Quantum energy of a crystal with the corner-linked octahedra structure at T = 1/10

An infinite crystal has lattice vectors (2, 0, 0), (0, 2, 0) and (0, 0, 2), with A of mass 4 at (0, 0, 0) and B of mass 1 at (1, 0, 0), (0, 1, 0), (0, 0, 1). Each pair along a unit vector n has energy ½κ(n·(u − u′))² in its displacements, with κ = 2 at distance 1 and κ = 1 at distance √2. With ħ and Boltzmann's constant 1, bound W, the excess of the quantum over the classical mean energy per mode.

Bounds are rounded outwards (lower ones down, upper ones up), and the gaps between them come from the printed numbers.

W is the mean of g = T(y coth y − 1), y = 5√x, over the eigenvalues x = ω² of D, the matrix of force constants with each row divided by the mass of its site. As a sum of 2Tx/(x + ν²) over Matsubara frequencies ν, g(x) has derivatives of alternating sign. Since (a − b)² ≤ 2a² + 2b² for each spring, x is at most twice the highest ω² of one atom with the rest clamped, so x ≤ 16.

Site A has six springs of 2 to mass 1, so its own block of D has eigenvalues 1, 1, 1 and it adds to tr D² 3×1² + 6×1 = 9.
Each of the three sites B has two springs of 2 to mass 4 and eight springs of 1 to mass 1, so its own block of D has eigenvalues 2, 2, 8 and it adds to tr D² 2×2² + 8² + 2×1 + 8×1 = 82.

For k = 0, 1, …, the moments mₖ = ⟨xᵏ⟩ begin 1, 13/4, 85/4, 705/4, 6349/4, 59413/4, 2278539/16, 5563711/4. The means of (16 − x)xᵏ begin 51/4, 123/4, 655/4, 4931/4, 42171/4, 1523893/16.

A Gauss, Radau or Lobatto rule replaces the spectrum by a few weighted nodes with the same moments up to order K, fixing none, one or both ends of x's range as nodes. The others are the roots of a polynomial that is orthogonal under the weight which vanishes at those ends. The rule integrates a Hermite interpolant of g, whose remainder has one sign, so rules with a node at 0 give lower bounds and the others upper bounds.
K = 1: Lobatto gives (51/64) g(0) + (13/64) g(16), so W ≥ 0.385.
   Gauss gives g(13/4), so W ≤ 0.802.
K = 2: Radau gives (171/340) g(0) + (169/340) g(85/13), so W ≥ 0.585.
   Radau gives (289/308) g(41/17) + (19/308) g(16) ≈ 0.635 + 0.117, so W ≤ 0.752.
K = 3: Lobatto gives 0.4360 g(0) + 0.54094 g(655/123) + 0.023086 g(16) ≈ 0 + 0.57005 + 0.04386, so W ≥ 0.613.
   Gauss, from the roots of 171x² − 1715x + 1940, gives 0.7375 g(1.300) + 0.2625 g(8.730) ≈ 0.347 + 0.362, so W ≤ 0.709.
K = 4: Radau, from the roots of 485x² − 5653x + 10660, gives 0.24334 g(0) + 0.54583 g(2.366) + 0.21083 g(9.290) ≈ 0 + 0.365 + 0.300, so W ≥ 0.665.
   Radau, from the roots of 4569x² − 42729x + 44372, gives 0.7100 g(1.190) + 0.2851 g(8.162) + 0.004891 g(16) ≈ 0.3163 + 0.3787 + 0.0093, so W ≤ 0.705.
K = 5: Lobatto, from the roots of 44372x² − 489307x + 826811, gives 0.20875 g(0) + 0.55943 g(2.0834) + 0.23024 g(8.9440) + 0.0015768 g(16) ≈ 0 + 0.348 + 0.321 + 0.003, so W ≥ 0.672.
   Gauss, from the roots of 10376x³ − 159697x² + 616769x − 439708, gives 0.6042 g(0.9182) + 0.23176 g(4.7439) + 0.1640 g(9.729) ≈ 0.2291 + 0.2292 + 0.2394, so W ≤ 0.698.

Gaps are relative to the last row's midpoint, W ≈ 0.691, and some odd K are skipped.
K | W ≥ | W ≤ | gap/W
6 | 0.681 | 0.697 | 2.3%
7 | 0.683 | 0.694 | 1.6%
8 | 0.6872 | 0.6931 | 0.85%
10 | 0.6895 | 0.6921 | 0.38%
12 | 0.6903 | 0.6916 | 0.19%
These rules and 12 exact moments took 1 s. The Wigner–Kirkwood series begins 65/24 − 2125/72 + 146875/252 − 2834375/216 ≈ −12566, with growing terms. Over a range of T, K = 8 gives:
T | W ≥ | W ≤
2/5 | 0.457934 | 0.457943
1/5 | 0.59913 | 0.60001
1/10 | 0.6872 | 0.6931
1/20 | 0.732 | 0.743
1/40 | 0.755 | 0.768

Taking diagonal elements on B alone, with moments 1, 4, 82/3, 228, 2056, 57788/3, …, bounds its kinetic energy per coordinate: 0.45148 ≤ ⟨p²/2m⟩ ≤ 0.45199, where classically it is 1/20.